Levels of the one-dimensional well sech⁶(x), from integrals of the potential

On the whole line, H = −d²/dx² − g v(x), with v = sech⁶(x). Write its levels as −κ², with κ₁ > κ₂ > …. Bound κ₁ for g = 1, 3, 7.2, 12, 25 and 60, using only integrals of v and its derivatives. Relative errors are in brackets.

Bounds are rounded outwards (lower ones down, upper ones up). Percentages come from the printed numbers.

The Faddeev–Zakharov trace identities say that Σκ = I₁ + m₀, Σκ³ = I₃ − 3m₂, Σκ⁵ = I₅ + 5m₄ and Σκ⁷ = I₇ − 7m₆. The I are the Korteweg–de Vries integrals below, and mₙ = −∫₀^∞ kⁿ ln|t(k)| dk/π, where t is the transmission amplitude. Since |t| ≤ 1, the mₙ are moments of a positive measure, and dropping them gives bounds that alternate in direction.

Here v′ = −6 tanh(x) sech⁶(x) and v″ = 6(7 tanh²(x) − 1) sech⁶(x). Over the whole line, and enclosed in interval arithmetic,
∫v = 16/15 ≈ 1.066667
∫v² = 512/693 ≈ 0.7388167
∫v³ = 65536/109395 ≈ 0.59907674
∫v⁴ = 1048576/2028117 ≈ 0.5170195
∫v′² = 2048/1001 ≈ 2.045954
∫vv′² = 262144/230945 ≈ 1.1350928
∫v″² = 8192/455 ≈ 18.004396

I₁ = (1/4)∫gv ≈ 0.2666667g
I₃ = (3/16)∫g²v² ≈ 0.1385281g²
I₅ = (5/32)∫(g³v³ − g²v′²/2) ≈ 0.09360574g³ − 0.1598402g²
I₇ = (35/256)∫(g⁴v⁴ − 2g³vv′² + g²v″²/5) ≈ 0.07068626g⁴ − 0.3103769g³ + 0.4923077g²

For g ≤ 7.2 there is exactly one level: I₁ > 0 requires one, a wall at x = 0 removes at most one, and a validated node count finds none on either side of it. So κ₁ lies above I₁ and I₅^(1/5) (if I₅ > 0), and below I₃^(1/3) and I₇^(1/7). Cauchy–Schwarz does better: m₂² ≤ m₀m₄ raises the lower bound, and m₄² ≤ m₂m₆ lowers the upper one. Errors are measured from the middle of the node count's interval.
- g = 1: the four integrals are about 0.266667, 0.138528, −0.0662345 and 0.252617. So κ₁ is above 0.266 (39%), and below 0.518 (18%) and 0.822 (88%). Cauchy–Schwarz leaves 0.342 (22%) to 0.480 (9.8%), and node counting gives 0.4371 < κ₁ < 0.4372.
- g = 3: the four integrals are about 0.800000, 1.24675, 1.08879 and 1.77618. So κ₁ is above 0.80 (23%) and 1.017 (2.7%), and below 1.077 (3.1%) and 1.086 (3.9%). Cauchy–Schwarz leaves 1.028 (1.6%) to 1.0509 (0.58%), and node counting gives 1.04486 < κ₁ < 1.04487.
- g = 7.2: the four integrals are about 1.92000, 7.18130, 26.6520 and 99.6349. So κ₁ is above 1.9200 (0.45%) and 1.92817 (0.031%), and below 1.92931 (0.028%) and 1.92969 (0.048%). Cauchy–Schwarz leaves 1.92829 (0.025%) to 1.928822 (0.0029%), and node counting gives 1.928765 < κ₁ < 1.928766.

With any number of levels, κ₁³ ≤ I₃, κ₁⁷ ≤ I₇ and κ₁² ≥ I₅/I₃. If κ₁³ has to exceed I₃/2, then κ₁⁵ + (I₃ − κ₁³)^(5/3) ≥ I₅ is stronger.
- g = 12: the four integrals are about 3.20000, 19.9480, 138.734 and 1000.31. So κ₁ is below 2.713 (1.2%) and 2.68282 (0.025%), and above 2.637 (1.7%) and 2.6796 (0.095%). As I₁ exceeds the best upper bound, there are at least two levels. Node counting gives 2.682144 < κ₁ < 2.682145, and numerically κ ≈ 2.682 and 0.7872, whose cubes make up 99% of I₃.
- g = 25: the four integrals are about 6.66667, 86.5801, 1362.69 and 23069.9. So κ₁ is below 4.43 (5.7%) and 4.201 (0.26%), and above 3.96 (5.5%) and 4.18924 (0.020%). As I₁ exceeds the best upper bound, there are at least two levels. Node counting gives 4.190066 < κ₁ < 4.190067, and numerically κ ≈ 4.190, 2.348 and 0.2482, whose cubes make up 99.9% of I₃.
- g = 60: the four integrals are about 16.0000, 498.701, 19643.4 and 850825. So κ₁ is below 7.94 (15%) and 7.04 (1.8%), and above 6.27 (9.3%). As I₁ exceeds twice the best upper bound, there are at least three levels. Node counting gives 6.914 < κ₁ < 6.915, and numerically κ ≈ 6.9148, 5.1138, 3.2012 and 1.0883, whose cubes make up 99.95% of I₃.